Density-matrix bounds for HNOH⁻ as it twists about N–O, (4e, 4o)

The model geometry is C1, with these bond lengths in Å: N–O 1.51; N–H1 1.05; O–H2 0.96. Angles: H1–N–O 99°, H2–O–N 101°. Dihedral: H1–N–O–H2 −101°. From there the two halves turn rigidly about N–O, until the dihedral H1–N–O–H2 is θ = 0°, 30°, 60°, 90°, 120°, 150° and 180°. At each point H is the Coulomb Hamiltonian of 4 electrons in the 4 natural orbitals of a singlet CASSCF/cc-pVDZ solution, with 7 inner orbitals kept full. This finite model is defined by its integrals in double precision, and its lower bounds say nothing about the continuum.

Orbitals at 90° (main atomic weights):
1: σ(O–H2); O 2p 63%, H2 1s 31%
2: σ(N–O); O 2p 58%, N 2p 35%
3: σ*(N–O); N 2p 54%, O 2p 27%
4: σ*(O–H2); H2 1s 58%, O 2p 25%

E(θ) is H's lowest singlet eigenvalue, in millihartree (mEh) from −130.306 hartree. The correlation energy will mean its depth below the restricted Hartree–Fock solution of H that is reached from Φ, the closed-shell determinant of these orbitals with most weight in that state. How do the lower bounds hold up along this path, and do MP2 or coupled cluster fall below them?

Energy bounds are rounded outwards (lower ones down, upper ones up), and MP2, CCSD and CCSD(T) energies towards E. The bounds' gaps, and the percentages that follow, come from the printed numbers.

⟨H⟩ is linear in the one- and two-electron density matrices (the moments), so its minimum under conditions that every state obeys is a lower bound, here certified in interval arithmetic. The minimizing moments are called the optimum. With annihilators a, occupations n = a†a and their total N, ⟨B†B⟩ ≥ 0 for any linear combination B of monomials aa (D), a†a† (Q) or a†a (G). For aaa (T1) or a†aa (T2), the three-electron terms cancel in ⟨B†B + BB†⟩ ≥ 0. The moments are spin-invariant, and obey the sum rules ⟨X(N − 4)⟩ = ⟨XS_z⟩ = 0 for X = 1 or a†a.

Full CI gives the trial state Ψ, which is numerically exact, so the gaps below are the lower bounds' own slack.
θ | natural occupations | weight of Φ | correlation energy | E ≤
0° | 1.97 1.96 0.04 0.03 | 0.97 | 62.8 | −51.785
30° | 1.97 1.96 0.04 0.03 | 0.97 | 62.9 | −54.716
60° | 1.97 1.96 0.04 0.03 | 0.97 | 63.0 | −60.095
90° | 1.97 1.96 0.04 0.03 | 0.97 | 63.0 | −63.096
120° | 1.97 1.96 0.04 0.03 | 0.97 | 62.9 | −62.552
150° | 1.97 1.96 0.04 0.03 | 0.97 | 62.7 | −60.475
180° | 1.97 1.96 0.04 0.03 | 0.97 | 62.6 | −59.435

Lower bounds, with each gap as a share of the correlation energy:
θ | DQ | DQG | DQG+T1 | DQG+T1+T2
0° | −165.9 (182%) | −53.744 (3.1%) | −52.152 (0.58%) | −51.864 (0.13%)
30° | −168.9 (182%) | −56.680 (3.1%) | −55.084 (0.59%) | −54.796 (0.13%)
60° | −174.2 (181%) | −62.065 (3.1%) | −60.464 (0.59%) | −60.177 (0.13%)
90° | −176.9 (181%) | −65.068 (3.1%) | −63.463 (0.58%) | −63.179 (0.13%)
120° | −175.9 (180%) | −64.524 (3.1%) | −62.917 (0.58%) | −62.636 (0.13%)
150° | −173.5 (180%) | −62.445 (3.1%) | −60.839 (0.58%) | −60.560 (0.14%)
180° | −172.3 (180%) | −61.403 (3.1%) | −59.798 (0.58%) | −59.520 (0.14%)
mean seconds | 0.03 | 0.06 | 0.07 | 0.2

Next is the DQG optimum, uncertified. An eigenvalue is the least value of a condition's mean square over B with coefficients of norm 1 (– if above −10⁻⁵).
θ | DQG gap | largest difference from Ψ's occupations | T1 eigenvalue | T2 eigenvalue | gap closed by T1
0° | 1.959 | 0.0020 | −0.0030 | −0.0052 | 81%
30° | 1.964 | 0.0020 | −0.0030 | −0.0052 | 81%
60° | 1.970 | 0.0020 | −0.0030 | −0.0052 | 81%
90° | 1.972 | 0.0020 | −0.0030 | −0.0052 | 81%
120° | 1.972 | 0.0019 | −0.0030 | −0.0052 | 81%
150° | 1.970 | 0.0019 | −0.0030 | −0.0051 | 82%
180° | 1.968 | 0.0019 | −0.0030 | −0.0051 | 82%

At 0°, Ψ has the leading weights |2200⟩ 0.968, |2020⟩ 0.016, |0202⟩ 0.0093 (digits are occupations of that point's natural orbitals, in order). The DQG optimum violates T1, for example on orbitals 1 [σ(O–H2)], 2 [σ(N–O)], 3 [σ*(N–O)] and 4 [σ*(O–H2)]. Take B₁ = a₃↓a₂↑a₁↑ and B₂ = a₄↑a₁↓a₁↑ (braces are anticommutators).
rounded mean of | Ψ | DQG
{B₁†, B₁} = n₁↑n₂↑n₃↓ + (1−n₁↑)(1−n₂↑)(1−n₃↓) = 1 − n₁↑ − n₂↑ − n₃↓ + n₁↑n₂↑ + n₁↑n₃↓ + n₂↑n₃↓ | 0.0015 | 0.0016
{B₂†, B₂} = n₁↑n₁↓n₄↑ + (1−n₁↑)(1−n₁↓)(1−n₄↑) | 0.0002 | −0.0001
{B₁†, B₂} = [n₁↑ + (1−n₁↑)]a†₂↑a†₃↓a₄↑a₁↓ = a†₂↑a†₃↓a₄↑a₁↓ | −0.0005 | −0.0023
The last column's −0.0001 for B₂ is already impossible, and the cross term makes it worse. For B = B₁ + B₂, ⟨B†B + BB†⟩ = 0.0016 − 0.0001 − 2×0.0023 = −0.0031, against 0.0007 in Ψ. Alone, this 2×2 block gives E ≥ −53.523, closing 11% of the gap.

At 90°, where the DQG gap is largest in mEh, Ψ has the leading weights |2200⟩ 0.967, |2020⟩ 0.017, |0202⟩ 0.0096. The DQG optimum violates T1, for example on orbitals 1 [σ(O–H2)], 2 [σ(N–O)], 3 [σ*(N–O)] and 4 [σ*(O–H2)]. Take B₁ = a₃↓a₂↑a₁↑ and B₂ = a₄↑a₁↓a₁↑.
rounded mean of | Ψ | DQG
{B₁†, B₁} = n₁↑n₂↑n₃↓ + (1−n₁↑)(1−n₂↑)(1−n₃↓) = 1 − n₁↑ − n₂↑ − n₃↓ + n₁↑n₂↑ + n₁↑n₃↓ + n₂↑n₃↓ | 0.0015 | 0.0015
{B₂†, B₂} = n₁↑n₁↓n₄↑ + (1−n₁↑)(1−n₁↓)(1−n₄↑) | 0.0002 | 0.0000
{B₁†, B₂} = [n₁↑ + (1−n₁↑)]a†₂↑a†₃↓a₄↑a₁↓ = a†₂↑a†₃↓a₄↑a₁↓ | −0.0005 | −0.0023
In the last column B₂ has a mean square of about zero, which by Cauchy–Schwarz leaves no room for such a cross term. For B = B₁ + B₂, ⟨B†B + BB†⟩ = 0.0015 + 0.0000 − 2×0.0023 = −0.0031, against 0.0007 in Ψ. Alone, this 2×2 block gives E ≥ −64.855, closing 11% of the gap.

At 180°, Ψ has the leading weights |2200⟩ 0.968, |2020⟩ 0.017, |0202⟩ 0.0094. The DQG optimum violates T1, for example on orbitals 1 [σ(O–H2)], 2 [σ(N–O)], 3 [σ*(N–O)] and 4 [σ*(O–H2)]. Take B₁ = a₃↓a₂↑a₁↑ and B₂ = a₄↑a₁↓a₁↑.
rounded mean of | Ψ | DQG
{B₁†, B₁} = n₁↑n₂↑n₃↓ + (1−n₁↑)(1−n₂↑)(1−n₃↓) = 1 − n₁↑ − n₂↑ − n₃↓ + n₁↑n₂↑ + n₁↑n₃↓ + n₂↑n₃↓ | 0.0014 | 0.0015
{B₂†, B₂} = n₁↑n₁↓n₄↑ + (1−n₁↑)(1−n₁↓)(1−n₄↑) | 0.0002 | 0.0001
{B₁†, B₂} = [n₁↑ + (1−n₁↑)]a†₂↑a†₃↓a₄↑a₁↓ = a†₂↑a†₃↓a₄↑a₁↓ | 0.0004 | 0.0022
In the last column the cross term's size exceeds the Cauchy–Schwarz limit √(0.0015×0.0001) = 0.0004. For B = B₁ − B₂, ⟨B†B + BB†⟩ = 0.0015 + 0.0001 − 2×0.0022 = −0.0028, against 0.0008 in Ψ. Alone, this 2×2 block gives E ≥ −61.201, closing 10% of the gap.

MP2, CCSD (iterated from the CISD amplitudes) and CCSD(T) are floating-point values for the same H, on the restricted Hartree–Fock solution that Φ relaxes to.
θ | HOMO–LUMO gap (hartree) | MP2 | CCSD | CCSD(T)
0° | 1.14 | −36.8 | −51.644 | −51.659
30° | 1.14 | −39.7 | −54.574 | −54.589
60° | 1.15 | −45.0 | −59.953 | −59.968
90° | 1.15 | −47.9 | −62.954 | −62.969
120° | 1.15 | −47.4 | −62.412 | −62.427
150° | 1.15 | −45.4 | −60.337 | −60.351
180° | 1.15 | −44.4 | −59.297 | −59.312
All the values shown lie above the upper bounds, and so above E.

One point's lower bound and another's upper bound enclose E(0°) − E(90°), which the trial energies put at 11.311.
conditions | at least | at most | width over that
DQG | −53.744 − (−63.096) = 9.352 | −51.785 − (−65.068) = 13.283 | 35%
DQG+T1 | −52.152 − (−63.096) = 10.944 | −51.785 − (−63.463) = 11.678 | 6.5%
DQG+T1+T2 | −51.864 − (−63.096) = 11.232 | −51.785 − (−63.179) = 11.394 | 1.4%
DQG+T1 proves that 90° is the lowest of these points in this orbital space, whereas DQG cannot rule out 120°.